A biaxial molecular magnet of spin 17/2 in a tilted field: bounds from sums of squares

A giant spin has the anisotropy D S_z² + E′(S_x² − S_y²), with D = −1 and E′ = 0.3, so that z is its easy axis and x its hard one. The Zeeman field is (15, 0, 8). On the 18 states of S = 17/2, with [S_x, S_y] = iS_z,
H = 0.3 S_x² − 0.3 S_y² − S_z² − 15 S_x − 8 S_z.
Bound the lowest eigenvalue E.

Bounds are rounded outwards (lower ones down, upper ones up). Gaps and percentages come from the printed numbers, unless stated otherwise.

A coherent state along the unit vector n has ⟨S_x²⟩ = 68 n_x² + 4.25, so ⟨H⟩ = 20.4 n_x² − 20.4 n_y² − 68 n_z² − 127.5 n_x − 68 n_z − 4.25. At n = (0.5, 0, √0.75), E ≤ −172.7897. At the unrounded minimum the curvatures of ⟨H⟩/S are 20.434 and 24.846, so harmonic fluctuations would lower its −172.78977 by (√24.846 − √20.434)²/4, to −172.84364 (uncertified). With m the projection on the unrounded best n, the states m = 15/2 and 13/2 lie 22.6 and 44.3 above m = 17/2, and |⟨17/2|H|13/2⟩| ≈ 1.61. Mixing m ≥ 13/2 gives E ≤ −172.84870, m ≥ 9/2 gives E ≤ −172.84986 and m ≥ 1/2 gives E ≤ −172.84987.

Berezin–Lieb. H is an integral over coherent-state projectors, which resolve the identity, of a function found by S_x → 9.5 n_x and S_x² → 9.5·10 n_x² − 4.75. So E is at least that function's minimum on the sphere. The function is 28.5 n_x² − 28.5 n_y² − 95 n_z² − 142.5 n_x − 76 n_z + 4.75. Adding 137.085 (n² − 1) and completing squares, E ≥ 4.75 − 137.085 − 71.25²/165.585 − 38²/42.085 ≥ −197.3049.

Real squares. Adding 1.502 times the Casimir S_x² + S_y² + S_z² = 80.75 gives H + 121.2865 = 1.802 S_x² + 1.202 S_y² + 0.502 S_z² − 15 S_x − 8 S_z. Completing each square, E ≥ −121.2865 − 7.5²/1.802 − 4²/0.502 ≥ −184.3744. Equality would need the sharp values S_x ≈ 4.16, S_y = 0 and S_z ≈ 7.97, against ΔS_x ΔS_y ≥ |⟨S_z⟩|/2 ≈ 3.985.

Complex squares are positive too, and bring in the commutators:
A = 1.7504 S_x + 1.362 iS_y − 7.399, A†A = 3.06390016 S_x² + 1.855044 S_y² − 25.9024192 S_x − 2.3840448 S_z + 54.745201,
B = 0.4504 S_z − 0.202 iS_y − 3.319, B†B = 0.040804 S_y² + 0.20286016 S_z² − 0.0909808 S_x − 2.9897552 S_z + 11.015761.
With 1.4504 times the Casimir,
H + 117.1198 = 1.7504 S_x² + 1.1504 S_y² + 0.4504 S_z² − 15 S_x − 8 S_z = A†A/1.7504 + B†B/0.4504 + r S_y² − 7.399²/1.7504 − 3.319²/0.4504,
where r = 1.1504 − 1.362²/1.7504 − 0.202²/0.4504 ≈ 2.2×10⁻⁵ > 0. So E ≥ −117.1198 − 7.399²/1.7504 − 3.319²/0.4504 ≥ −172.8534.

Diagonalization gives E ≤ −172.849877, which is about 0.0601 below the best coherent state's −172.78977. Gaps are shares of that 0.0601. The ground state's unrounded moments give ⟨A†A/1.7504⟩ ≈ 0.00052, ⟨B†B/0.4504⟩ ≈ 0.0029 and ⟨r S_y²⟩ ≈ 0.00010. The harmonic estimate is too high by 10%. The best sums of squares of polynomials of degree d in the spin give these bounds, beside the (uncertified) moments of their dual solutions. Each row has its own certificate, which isn't printed, so d = 1 can beat the rounded squares above.
d | operators | E ≥ | gap | ⟨S_x²⟩ | ⟨S_y²⟩ | ⟨S_z²⟩ | ⟨S_x⟩ | ⟨S_z⟩ | time
1 | 4 | −172.853236 | 5.6% | 20.74 | 4.73 | 55.27 | 4.23 | 7.37 | 20 ms
2 | 9 | −172.849878 | 0.0017% | 20.76 | 4.71 | 55.28 | 4.23 | 7.37 | 50 ms
exact | – | −172.849878 | – | 20.76 | 4.71 | 55.28 | 4.23 | 7.37 | –

For other spins, with the linear terms multiplied by S/8.5, the energy, that scale and each method's gap are below. The row S = 17/2 uses the figures above, and the others unrounded ones.
S | E ≤ | scale | Berezin–Lieb | real squares | d = 1 | d = 2
2 | −9.8560 | 0.00642 | 101005% | 40240% | 30% | ≤0.01%
4 | −38.6471 | 0.0232 | 51808% | 22981% | 12% | ≤0.01%
17/2 | −172.8498 | 0.0601 | 40691% | 19176% | 5.6% | 0.0017%
17 | −688.5854 | 0.129 | 37063% | 17960% | 2.8% | ≤0.01%
34 | −2748.8414 | 0.268 | 35467% | 17430% | 1.4% | ≤0.01%